The transverse-field Ising model on a ring of 4 linked triangles, at Γ = 1.5

With Pauli matrices on 12 sites, H = C − Γ Σ Xᵢ and C = Σ J ZᵢZⱼ over 16 bonds:
J = −1 on 1–2, 1–3, 1–12, 2–3, 3–4, 4–5, 4–6, 5–6, 6–7, 7–8, 7–9, 8–9, 9–10, 10–11, 10–12, 11–12
Bound the lowest energy E₀.

Bounds are rounded outwards (lower ones down, upper ones up), and the values g(b) are rounded down before they are summed. Errors come from the printed bounds.

C is least, −16, in 2 configurations, such as all up. So −16 − 12×1.5 = −34 ≤ E₀ ≤ −18, the energy with every X = 1. Give each site half of its bonds' energy, of size at most ½Σ|J|. Xᵢ anticommutes with that, so E₀ ≥ −4×√(1.5² + 1²) − 8×√(1.5² + 1.5²) ≥ −24.182.

No off-diagonal element is positive, so E₀ ≥ min Hψ/ψ over configurations, for any ψ > 0 (Barta). Take ψ = r^(C/2) with r = 0.71. If flipping site i raises C by 2bᵢ, then Hψ/ψ = Σ g(bᵢ) with g(b) = −b/2 − 1.5×0.71ᵇ, which is at least −2.037 at b = 3, −1.757 at 2, −1.565 at 1, −1.5 at 0, −1.613 at −1, −1.976 at −2, −2.691 at −3. The worst configuration at each value of C:
C | configurations | down spins of the worst | Hψ/ψ
−16 | 2 | {} | 8g(3) + 4g(2) ≥ −23.324
−12 | 20 | {2} | 6g(3) + 3g(2) + 2g(1) + g(−2) ≥ −22.599
−10 | 64 | {1} | 5g(3) + 3g(2) + 2g(1) + g(0) + g(−3) ≥ −22.777
−8 | 110 | {2,5} | 4g(3) + 2g(2) + 4g(1) + 2g(−2) ≥ −21.874
−6 | 256 | {2,4} | 4g(3) + 2g(2) + 2g(1) + g(0) + g(−1) + g(−2) + g(−3) ≥ −22.572
−4 | 472 | {1,4} | 3g(3) + 2g(2) + 2g(1) + 2g(0) + g(−1) + 2g(−3) ≥ −22.75
−2 | 640 | {3,4,5,7} | 2g(3) + g(2) + 3g(1) + 3g(0) + g(−1) + 2g(−3) ≥ −22.021
0 | 766 | {2,4,7} | 2g(3) + g(2) + 2g(1) + 2g(0) + 2g(−1) + g(−2) + 2g(−3) ≥ −22.545
2 | 768 | {1,4,7} | g(3) + g(2) + 2g(1) + 3g(0) + 2g(−1) + 3g(−3) ≥ −22.723
4 | 596 | {3,5,6,7,8,10} | 4g(1) + 4g(0) + 4g(−3) ≥ −23.024
6 | 320 | {2,4,7,10} | 2g(1) + 3g(0) + 3g(−1) + g(−2) + 3g(−3) ≥ −22.518
8 | 82 | {1,4,7,10} | 4g(0) + 4g(−1) + 4g(−3) ≥ −23.216
So Barta's bound is E₀ ≥ −23.324.

The eigenvector certifies −21.66167 ≤ E₀ ≤ −21.66166. It has mean X ≈ 0.70, and weight ≈ 0.20 on the 2 minima of C. Optimized Barta and Rayleigh bounds, with sizes counted after symmetry, and errors from that upper end relative to the 3.66166 that it gains below −18:
  log ψ ∝ C (1 parameter): −23.295 (45%) and −21.367 (8.0%)
  a weight per bond (3 parameters): −22.957 (35%) and −21.368 (8.0%)
  + ZᵢZⱼ at distance 2 (5 parameters): −22.445 (21%) and −21.570 (2.5%)
  + all ZᵢZⱼ (12 parameters): −22.145 (13%) and −21.634 (0.76%)
  + any function of each bᵢ (13 parameters): −21.947 (7.8%) and −21.645 (0.45%)
Minimizing ⟨H⟩ subject only to ⟨O†O⟩ ≥ 0 needs no enumeration. It gives −22.151 (13%; 38 moments) with O spanned by 1 and single Paulis, −22.151 (13%; 75 moments) with bond ZZ too and −21.734 (2.0%; 442 moments, 0.3 s) with all bond strings.

The two simple lower bounds at other fields, each retuned:
Γ | anticommutation ≥ | r | Barta ≥ | E₀ ≤
0.25 | −16.29 | 0.38 | −16.26 | −16.14
1 | −20.08 | 0.618 | −19.42 | −18.37
3 | −39.49 | 0.839 | −38.63 | −37.52
10 | −121.10 | 0.9501 | −120.75 | −120.41